Bounding an observable with 2-RDM conditions: 8 electrons in 6 orbitals of NiH₂F₂²⁻ with its Ni–F5 bond stretched to 2.15 Å

NiH₂F₂²⁻, tetrahedral at the metal, with its Ni–F5 bond stretched from 1.86 to 2.15 Å. Its heavy atoms lie in the xy plane. Bond lengths in Å: Ni–H2, Ni–H3 1.52. We keep 8 electrons in 6 localized RHF/def2-SVP orbitals, and freeze the other 42. Filled in the mean field: 1 = p(F4), 2 = d(Ni), 3 = σ(Ni–H2), 4 = σ(Ni–H3). Empty: 5 = dxz(Ni), 6 = σ*(H2–Ni–H3).

H = Σ h_pq E_pq + ½ Σ (pq|rs)(E_pq E_rs − δ_qr E_ps), where E_pq = a_p†a_q + b_p†b_q, and a and b annihilate up and down electrons. Our bounds are for this finite model, defined by these rounded integrals, with h_pq = h_qp, (pq|rs) = (qp|rs) = (rs|pq) and all others zero. Repulsion integrals under 5 were replaced by their mean field. All energies are in millihartree.
h11 = −2366, h22 = −3133, h33 = −2116, h44 = −2116, h55 = −2981, h66 = −1532, h12 = −29, h13 = 43, h14 = 43, h16 = −37, h23 = −48, h24 = −48, h26 = 67, h34 = 9, h35 = 271, h36 = −14, h45 = −271, h46 = −14
(11|11) = 826, (11|22) = 304, (11|33) = 199, (11|44) = 199, (11|55) = 296, (11|66) = 269, (22|22) = 1002, (22|33) = 353, (22|44) = 353, (22|55) = 866, (22|66) = 350, (33|33) = 539, (33|44) = 225, (33|55) = 363, (33|66) = 293, (44|44) = 539, (44|55) = 363, (44|66) = 293, (55|55) = 900, (55|66) = 346, (66|66) = 287
(16|16) = 15, (25|25) = 41, (26|26) = 8, (35|35) = 33, (36|36) = 39, (45|45) = 33, (46|46) = 39, (56|56) = 11
(11|12) = 7, (11|16) = −61, (11|26) = −8, (11|35) = −17, (11|36) = −12, (11|45) = 17, (11|46) = −12, (22|13) = −8, (22|14) = −8, (22|16) = 26, (22|23) = −5, (22|24) = −5, (22|26) = −42, (22|34) = −14, (22|35) = −110, (22|36) = −13, (22|45) = 110, (22|46) = −13, (33|16) = 12, (33|23) = 18, (33|34) = −6, (33|35) = 29, (33|36) = 86, (33|45) = 27, (33|46) = −11, (33|56) = 24, (44|16) = 12, (44|24) = 18, (44|34) = −6, (44|35) = −27, (44|36) = −11, (44|45) = −29, (44|46) = 86, (44|56) = −24, (55|12) = −5, (55|13) = −7, (55|14) = −7, (55|16) = 25, (55|26) = −35, (55|34) = −18, (55|35) = −113, (55|36) = −6, (55|45) = 113, (55|46) = −6, (66|16) = 7, (66|26) = −6, (66|34) = −5, (66|35) = −10, (66|36) = 13, (66|45) = 10, (66|46) = 13
(23|25) = −8, (23|36) = 5, (24|25) = 8, (24|46) = 5, (26|35) = 7, (26|45) = −7, (35|36) = 21, (35|45) = −19, (36|56) = 11, (45|46) = −21, (46|56) = −11

We want two-sided bounds on A = n2, the number of electrons in d(Ni), in the lowest singlet. Which conditions matter for it? The variational 2-RDM (two-electron reduced density matrix) lower bound, or bootstrap, is a semidefinite program. Its unknowns are the one- and two-body moments (expectation values), and it minimizes ⟨H⟩ under conditions that the true state meets. The moments that it finds, the minimizer, need not be those of any state. They can be taken real, and averaged over spin rotations. We start with the sum rules ⟨N⟩ = 8, ⟨E_pq N⟩ = 8⟨E_pq⟩ and ⟨S²⟩ = 0, and with ⟨O†O⟩ ≥ 0 for every O that removes two electrons (the P condition), adds two (Q) or moves one (G). To bound A, we minimize ⟨A⟩ or ⟨−A⟩ instead, with the ceiling ⟨H⟩ ≤ −10045.12, which is just above the energy of the trial state. At each step we try further conditions, going on to larger ones, up to a limit, if none gains much. We shortlist them by their results, and from that list keep the cheapest that narrows the range at least three quarters as much as the best. Tables also give the gain in the energy bound.

For orbital 1, say, α1 = a1†a1, β1 = b1†b1, α1′ = 1 − α1, n1 = E11, m1 = 2 − n1, S1 is its spin, and z1 and d1 project on zero and double occupation. A configuration lists the number of electrons in each orbital. We compare with a trial state, here the lowest singlet eigenvector, at −10045.128. Its main configurations, with their weights rounded down, are 222200 89.0%, 202220 9.8%, 212120 0.11%, 211220 0.11%, 222002 0.08%, 220202 0.08%. Numbers are computed in floating point unless they are called proved. Proved bounds are rounded outwards. Unproved energies and gains can be off by 1 in their last digit, as we round them so that they add up. Working uses the printed numbers, an expectation value given without working uses the unrounded moments, and a 0 may be a small number rounded.

The trial state has ⟨A⟩ = 1.7970. Adding λA to H, made Hermitian, would change its energy by λ⟨A⟩ − ½χλ² to second order, with χ = 5.45 per hartree. So actual states with a small extra energy g can shift ⟨A⟩ by about √(2χg). P, Q and G bound the energy by −10047.310, which is g = 2.190 below the ceiling, and that suggests a range of ±0.1545. Diagonalizing H + λA for all λ shows that actual singlet states within that g shift it by −0.1795 and +0.1270 at most.

Step 1. The range is 1.6138 to 1.9194, a width of 0.3056. We always look at the end that is further from the trial state's value. Here that is the lower end, the minimizer of ⟨A⟩. We show a few of the moments, rounded, in units of 10⁻⁴. We mostly pick ones that differ a lot from the trial state's, or that A or a test below depends on.
moment | meaning | trial state | minimizer
m2 | holes in d(Ni) | 2030 | 3862
n2 | electrons in d(Ni) | 17970 | 16138
n5 | electrons in dxz(Ni) | 2118 | 4001
z2 | d(Ni) empty | 992 | 1818
m2n5 | holes in d(Ni) times electrons in dxz(Ni) | 4041 | 7605
m3n6 | holes in σ(Ni–H2) times electrons in σ*(H2–Ni–H3) | 61 | 147
E52² | a pair from d(Ni) to dxz(Ni) | −5946 | −7586
Against the trial state, the minimizer changes the terms of H that move no electrons by +14.27. Among the others, it saves most on moving a pair from d(Ni) to dxz(Ni) (−6.73).

To find the numbered tests, we scan thousands of simple inequalities at the minimizer, and pick a few that it breaks, favouring short ones with a large estimated gain.

(1) X = n5 − m2, the electrons in d(Ni) and dxz(Ni) less 2, takes integer values, so X² ≥ X.
⟨X⟩ = ⟨n5 − m2⟩ = 4001 − 3862 = 139
⟨X²⟩ = ⟨m2 + n5 + 2 z2 + 2 d5 − 2 m2n5⟩ = 3862 + 4001 + 2(1818) + 2(1921) − 2(7605) = 131
⟨½X(X − 1)⟩ = ½(131) − ½(139) = −4, which is impossible. The trial state gives 23.1.

Erdahl's T1 condition is ⟨O†O + OO†⟩ ≥ 0 for any sum O of products of three annihilators. The three-body terms cancel.
(2) This tests the amplitude for moving two electrons from d(Ni) to σ(Ni–H2) and σ(Ni–H3) with the T1 operators u = a3b4a6, v = a3b3a6 and w = a2b2a6, writing (u,v) for ⟨u†v + vu†⟩.
(u,u) = ⟨α3β4α6 + α3′β4′α6′⟩ = ⟨½ n6 + ¼ m3m4 − ¼ m3n6 − ¼ m4n6 − ⅓ S3·S4 + ⅓ S3·S6 − ⅓ S4·S6⟩ = ½(130) + ¼(47) − ¼(147) − ¼(147) − ⅓(−4) + ⅓(4) − ⅓(4) ≈ 4.6
(v,v) = ⟨α3β3α6 + α3′β3′α6′⟩ = ⟨½ n6 + z3 − ½ m3n6⟩ = ½(130) + 36 − ½(147) = 27.5
(w,w) = ⟨α2β2α6 + α2′β2′α6′⟩ = ⟨½ n6 + z2 − ½ m2n6⟩ = ½(130) + 1818 − ½(103) = 1831.5
(u,v) = ⟨−b4†b3α3′ + b4†b3α6⟩ = ⟨−½ E43m3 + ⅓ E43n6 + ⅙ E63E46⟩ = −½(22) + ⅓(51) + ⅙(−18) = 3
(u,w) = ⟨a3†b4†b2a2⟩ = ⟨½ E32E42⟩ = ½(−227) = −113.5
(v,w) = ⟨a3†b3†b2a2⟩ = ⟨½ E32²⟩ = ½(272) = 136
For O = 11u − 5v + w, (O,O) = 121(4.6) + 25(27.5) + 1831.5 − 110(3) + 22(−113.5) − 10(136) ≈ −1111, which is impossible. The trial state gives 1118.

T2 is like T1, but for products of a creator followed by two annihilators. T2′ extends T2 by letting each of its two squares add its own single annihilators, on any of the same orbitals, to O. Braces limit O to some orbitals. Three sets in braces give the orbitals for each of O's three factors. Doublet or quartet limits O to that spin. We can ask that a few orbitals have a positive reduced density matrix, with only the electron numbers and spins that the other orbitals can complete. Its higher moments are new unknowns, shared with any other condition on those orbitals. The Brillouin conditions are ⟨[H, E_pq]⟩ = 0, which holds in any eigenstate.
A condition's cost is its number of Lagrange multipliers: one for an equation or inequality, and r(r + 1)/2 for each spin block with r rows, which makes 2034 for P, Q and G.
To search for good orbitals for a type of condition, we estimate the gains of many choices for the end that we look at, solve with up to three of the most promising, and list the best for that end. Other candidates may just take the orbitals of a numbered test. In all we solve with 13 conditions, and list 8.
condition | cost | energy gain | least ⟨A⟩ | greatest ⟨A⟩ | width
(1) alone | 1 | 0.007 | 1.6143 | 1.9193 | 0.3050
(2) with any coefficients | 6 | 0.089 | 1.6187 | 1.9176 | 0.2989
Brillouin conditions | 15 | 0.000 | 1.6142 | 1.9193 | 0.3051
density matrix of {2,5} | 15 | 0.007 | 1.6143 | 1.9193 | 0.3050
T1 on {3,4,6} | 37 | 0.081 | 1.6182 | 1.9174 | 0.2992
T1 on {6}{2,3}{2,3,4} | 42 | 0.191 | 1.6233 | 1.9149 | 0.2916
doublet T1 on {6}{3,5}{3,4,5,6} | 55 | 0.360 | 1.6315 | 1.9105 | 0.2790
T2′ on {2,6} | 81 | 0.013 | 1.6144 | 1.9194 | 0.3050
The Brillouin conditions close 0% of the energy gap, and under 1% of the range. We keep doublet T1 on {6}{3,5}{3,4,5,6}.

Step 2. We look at the lower end, the minimizer of ⟨A⟩.
moment | meaning | trial state | minimizer
d5 | dxz(Ni) doubly occupied | 1042 | 1864
m2 | holes in d(Ni) | 2030 | 3685
n2 | electrons in d(Ni) | 17970 | 16315
n5 | electrons in dxz(Ni) | 2118 | 3799
E52² | a pair from d(Ni) to dxz(Ni) | −5946 | −7540

(3) This tests the amplitude for moving an electron from d(Ni) to σ*(H2–Ni–H3) with the T2 operators u = b6†a2a6, v = b2†a2a6 and w = b5†a2a5.
(u,u) = ⟨α2α6β6′ + α2′α6′β6⟩ = ⟨½ n6 − d6 + ⅔ S2·S6⟩ = ½(133) − 35 + ⅔(−42) = 3.5
(v,v) = ⟨α2β2′α6 + α2′β2α6′⟩ = ⟨½ m2 − z2 + ⅔ S2·S6⟩ = ½(3685) − 1764 + ⅔(−42) = 50.5
(w,w) = ⟨α2α5β5′ + α2′α5′β5⟩ = ⟨½ n5 − d5 + ⅔ S2·S5⟩ = ½(3799) − 1864 + ⅔(−22) ≈ 20.8
(u,v) = ⟨b6†b2α2′ − b6†b2α6⟩ = ⟨−½ E62n6 + ½ E62m2⟩ = −½(12) + ½(−28) = −20
(u,w) = ⟨−a5†b6†b5a6⟩ = ⟨⅔ S5·S6⟩ = ⅔(−10) ≈ −6.7
(v,w) = ⟨−a6†b5†b2a5⟩ = ⟨−⅙ E62n5 − ⅓ E52E65⟩ = −⅙(−17) − ⅓(−15) ≈ 7.8
For O = 4u + v + w, (O,O) = 16(3.5) + 50.5 + 20.8 + 8(−20) + 8(−6.7) + 2(7.8) ≈ −71, which is impossible. The trial state gives 86.

A triangle inequality says that the probabilities of an occupation pattern on three spin orbitals and of its opposite have a nonnegative sum.
We solve with 24 conditions, and list 10. From a long list like this one we also drop some at random, but never the best of all for that end.
condition | cost | energy gain | least ⟨A⟩ | greatest ⟨A⟩ | width
(3) with any coefficients | 6 | 0.011 | 1.6328 | 1.9105 | 0.2777
Brillouin conditions | 15 | 0.031 | 1.6333 | 1.9099 | 0.2766
quartet T2 on {2,3,6} | 45 | 0.015 | 1.6331 | 1.9105 | 0.2774
(3) for every choice of orbitals | 120 | 0.007 | 1.6327 | 1.9105 | 0.2778
T1 on {2,3,4,5} | 220 | 0.441 | 1.6503 | 1.8967 | 0.2464
T1 on {2,4}{5,6}{2,3,4,6} | 289 | 0.268 | 1.6482 | 1.9045 | 0.2563
quartet T2 on {2,4,5,6} | 300 | 0.316 | 1.6463 | 1.9007 | 0.2544
all triangle inequalities | 440 | 0.000 | 1.6315 | 1.9105 | 0.2790
T2′ on {2,3,4,5,6}†{6}{3,5,6} | 685 | 0.076 | 1.6359 | 1.9091 | 0.2732
T1 on {2,3,4}{3,5,6}{2,4,5,6} | 721 | 0.925 | 1.6817 | 1.8805 | 0.1988
We keep T1 on {2,3,4}{3,5,6}{2,4,5,6}.

Step 3. We look at the lower end, the minimizer of ⟨A⟩.
moment | meaning | trial state | minimizer
m2 | holes in d(Ni) | 2030 | 3183
n2 | electrons in d(Ni) | 17970 | 16817
n5 | electrons in dxz(Ni) | 2118 | 3294
E21 | an electron from p(F4) to d(Ni) | 129 | 257
E52² | a pair from d(Ni) to dxz(Ni) | −5946 | −7158

We solve with 15 conditions, and list 7.
condition | cost | energy gain | least ⟨A⟩ | greatest ⟨A⟩ | width
Brillouin conditions | 15 | 0.038 | 1.6838 | 1.8787 | 0.1949
T1 on {1,2,3} | 37 | 0.000 | 1.6817 | 1.8805 | 0.1988
T1 on {2,5}{1,3,5}{2,3,4} | 396 | 0.070 | 1.6889 | 1.8792 | 0.1903
all triangle inequalities | 440 | 0.000 | 1.6817 | 1.8805 | 0.1988
density matrix of {2,3,4,5} | 507 | 0.518 | 1.7243 | 1.8543 | 0.1300
T1 on {1,2,3,4,5} | 875 | 0.180 | 1.6973 | 1.8744 | 0.1771
T2 on {3,4,6}†{2,3,4}{2,3,5} | 1074 | 0.147 | 1.6928 | 1.8748 | 0.1820
We keep the density matrix of {2,3,4,5}.

Step 4. We look at the lower end, the minimizer of ⟨A⟩. The unit is now 10⁻⁵.
moment | meaning | trial state | minimizer
m2 | holes in d(Ni) | 20298 | 27575
n2 | electrons in d(Ni) | 179702 | 172425
n5 | electrons in dxz(Ni) | 21176 | 28568
E52² | a pair from d(Ni) to dxz(Ni) | −59456 | −67761
E21n5 | an electron from p(F4) to d(Ni), times electrons in dxz(Ni) | 2556 | 3709

(4) This tests the amplitude for moving an electron from p(F4) to d(Ni) with the T2 operators u = b1†a1a5 and v = b2†a1a5.
(u,u) = ⟨α1β1′α5 + α1′β1α5′⟩ = ⟨½ m1 − z1 + ⅔ S1·S5⟩ = ½(155) − 14 + ⅔(−7) ≈ 59
(v,v) = ⟨α1β2′α5 + α1′β2α5′⟩ = ⟨½ m1 − ¼ m1m2 − ¼ m1n5 + ¼ m2n5 + ⅓ S1·S2 + ⅓ S1·S5 + ⅓ S2·S5⟩ = ½(155) − ¼(140) − ¼(297) + ¼(54869) + ⅓(−94) + ⅓(−7) + ⅓(−105) ≈ 13617
(u,v) = ⟨b2†b1α1′ − b2†b1α5⟩ = ⟨½ E21m1 − ⅓ E21n5 − ⅙ E51E25⟩ = ½(3) − ⅓(3709) − ⅙(−1819) ≈ −932
For O = 15u + v, (O,O) = 225(59) + 13617 + 30(−932) = −1068, which is impossible. The trial state gives 273.

We solve with 29 conditions, and list 10.
condition | cost | energy gain | least ⟨A⟩ | greatest ⟨A⟩ | width
Brillouin conditions | 15 | 0.004 | 1.7246 | 1.8539 | 0.1293
density matrix of {1,2,5} | 91 | 0.003 | 1.7246 | 1.8542 | 0.1296
all triangle inequalities | 440 | 0.000 | 1.7243 | 1.8543 | 0.1300
density matrix of {3,4,5,6} | 507 | 0.206 | 1.7487 | 1.8376 | 0.0889
T2 on {3,5}†{3,6}{2,4,5,6} | 570 | 0.003 | 1.7246 | 1.8541 | 0.1295
T2′ on {1,2,5} | 606 | 0.003 | 1.7245 | 1.8542 | 0.1297
T2′ on {2,3,4,5}†{5,6}{4,5,6} | 981 | 0.069 | 1.7321 | 1.8500 | 0.1179
all of T1 | 2695 | 0.145 | 1.7411 | 1.8437 | 0.1026
T2′ on {3,4,5,6} | 2928 | 0.061 | 1.7309 | 1.8498 | 0.1189
T2 on {2,3,4,6}†{2,3,4}{2,3,5,6} | 3906 | 0.136 | 1.7389 | 1.8437 | 0.1048
We keep the density matrix of {3,4,5,6}.

For comparison, we add whole conditions to P, Q and G in place of ours.
condition | cost | energy gap | width | width with the Brillouin conditions too
all of T1 | 2695 | 0.489 | 0.1464 | 0.1463
all of T2′ | 30201 | 0.010 | 0.0276 | 0.0275

For the conditions that we kept, the Lagrange multipliers write A and −A as constants plus terms with nonnegative expectation values (sum-of-squares certificates, too long to print). Rounding them and the trial state, checking in exact arithmetic and rounding the result outwards proves 1.7487 ≤ ⟨A⟩ ≤ 1.8376.